A ground-state bootstrap for the XZ chain with off-diagonal exchange in a field

Each site n ∈ ℤ has a spin ½, with Pauli matrices Xₙ, Yₙ, Zₙ, and

H = Σₙ [−XₙXₙ₊₁ + 0.5 (XₙZₙ₊₁ + ZₙXₙ₊₁) + 2 ZₙZₙ₊₁ − Zₙ].

Without a trial state, bound ⟨ZₙZₙ₊₁⟩ and the energy per site, e, in every translation-invariant ground state.

Bounds are rounded outwards (lower ones down, upper ones up). Widths and percentages come from the printed bounds.

A ground state is stationary and no local operator A can lower its energy, so ⟨[H, A]⟩ = 0 and ⟨A†[H, A]⟩ ≥ 0. Here

[H, Xₙ] = 2i(−Yₙ + 0.5Xₙ₋₁Yₙ + 2Zₙ₋₁Yₙ + 0.5YₙXₙ₊₁ + 2YₙZₙ₊₁),
[H, Yₙ] = 2i(Xₙ − 0.5Xₙ₋₁Xₙ − Xₙ₋₁Zₙ − 2Zₙ₋₁Xₙ + 0.5Zₙ₋₁Zₙ − 0.5XₙXₙ₊₁ − 2XₙZₙ₊₁ − ZₙXₙ₊₁ + 0.5ZₙZₙ₊₁),
[H, Zₙ] = 2i(Xₙ₋₁Yₙ − 0.5Zₙ₋₁Yₙ + YₙXₙ₊₁ − 0.5YₙZₙ₊₁).

A semidefinite program over locally translation-invariant density matrices on three spins gives only ⟨ZₙZₙ₊₁⟩ ≥ −1. Each line adds one equation, or the real part of one inequality, rescaled and with its strings translated to the origin. It was picked for its gain and brevity, from up to 12 violated ones tried at that step. Its value at the previous optimum and the program's new bound follow. Any last steps that gained almost nothing are left out.
- A = Y₁: ⟨X₁ − X₁X₂ − 3X₁Z₂ − 3Z₁X₂ + Z₁Z₂⟩ = 0 (was −1.00), and now ⟨ZₙZₙ₊₁⟩ ≥ −0.976.
- A = 2Z₁ − 2Z₂ − iY₁X₂: ⟨4Z₁ + 36X₁X₂ − 5X₁Z₂ + 16Y₁Y₂ − 11Z₁X₂ − 8X₁X₃ + 4Z₁X₃⟩ ≥ 8 (was 0.35), and now ⟨ZₙZₙ₊₁⟩ ≥ −0.967.

Starting afresh from ⟨ZₙZₙ₊₁⟩ ≤ 1:
- A = 2X₂ − iZ₁Y₂: ⟨18Z₁ + 4X₁X₂ − 5X₁Z₂ − 7Z₁X₂ − 40Z₁Z₂ − 4Z₁X₃ − 16Z₁Z₃⟩ ≥ 16 (was −56.00), and now ⟨ZₙZₙ₊₁⟩ ≤ 0.087.
- A = Y₁Z₂: ⟨4X₁ − Z₁ − 2X₁Z₂ + X₁X₂Z₃ + 2X₁Z₂Z₃ − 2Y₁Y₂X₃ + Y₁Y₂Z₃ + 4Z₁X₂Z₃ − Z₁Z₂Z₃⟩ = 0 (was −1.89), and now ⟨ZₙZₙ₊₁⟩ ≤ 0.065.
- A = X₁X₂ + Y₁Y₂ + Z₁Z₂: ⟨2X₁X₂ − X₁Z₂ − Z₁X₂ − 4Z₁Z₂ − 2X₁X₃ + X₁Z₃ + Z₁X₃ + 4Z₁Z₃⟩ ≥ 0 (was −3.55), and now ⟨ZₙZₙ₊₁⟩ ≤ −0.005.
- A = Y₁: ⟨X₁ − X₁X₂ − 3X₁Z₂ − 3Z₁X₂ + Z₁Z₂⟩ = 0 (was 1.61), and now ⟨ZₙZₙ₊₁⟩ ≤ −0.026.

Starting afresh from e ≤ 3.182:
- A = Y₁ + iX₁Z₂: ⟨4Z₁ + 4X₁X₂ − 2X₁Z₂ − 2Y₁Y₂ − Z₁X₂ − 8Z₁Z₂ − X₁Z₃ − 4Z₁Z₃⟩ ≥ 4 (was −16.80), and now e ≤ 0.130.
- A = Z₂ − iX₁Y₂ + iY₁X₂: ⟨12X₁X₂ − 3X₁Z₂ + 4Y₁Y₂ − 5Z₁X₂ − 12Z₁Z₂ − 4X₁X₃ + 4X₁Z₃ + 2Z₁X₃ + 16Z₁Z₃⟩ ≥ 4 (was −22.22), and now e ≤ −0.705.
- A = X₁ + 2X₂ − 2iZ₁Y₂: ⟨34Z₁ − 5X₁Z₂ + 16Y₁Y₂ − 17Z₁X₂ − 72Z₁Z₂ − 8Z₁X₃ − 32Z₁Z₃⟩ ≥ 32 (was 15.66), and now e ≤ −0.744.

The state may be averaged over complex conjugation and over the Pauli strings that commute with H, which settles many equations. With the remaining ones that fit the window (for single strings A within it), and the inequalities of all A on k adjacent spins, the bounds are as follows. Widths are those of e, relative to the estimate |e| ≈ 2.23473 from the trial state below.

spins | k | equations | ⟨ZₙZₙ₊₁⟩ | e | width / |e| | time
3 | 2 | 5 | −0.953 to −0.135 | −2.374 to −1.182 | 53% | 0.08 s
4 | 3 | 22 | −0.900 to −0.448 | −2.358 to −1.798 | 25% | 0.7 s
5 | 3 | 92 | −0.890 to −0.478 | −2.2696 to −1.908 | 16% | 2 s
6 | 3 | 376 | −0.886 to −0.553 | −2.2696 to −1.985 | 13% | 34 s

A matrix-product state of bond dimension 32 has ⟨ZₙZₙ₊₁⟩ = −0.8751 and proves e ≤ −2.23473. On five spins:

conditions | ⟨ZₙZₙ₊₁⟩
equations only | −0.925 to 0.947
equations, k = 1 | −0.925 to 0.076
equations, k = 2 | −0.924 to −0.264
equations, k = 3 | −0.890 to −0.478
e ≤ −2.23473 only | −0.939 to −0.694
equations, k = 3, e ≤ −2.23473 | −0.890 to −0.781

The interval from commutators, of width 0.412, is 1.7 times wider than the one from the trial energy, of width 0.245. On five spins positivity alone gives e ≥ −2.2716, and commutators raise that to −2.2696, closing about 5% of its gap to −2.23473. Without a trial state, the best bounds are −0.886 ≤ ⟨ZₙZₙ₊₁⟩ ≤ −0.553 and −2.2696 ≤ e ≤ −1.985. They come from the first table's row for six spins. The programs' certificates are not printed.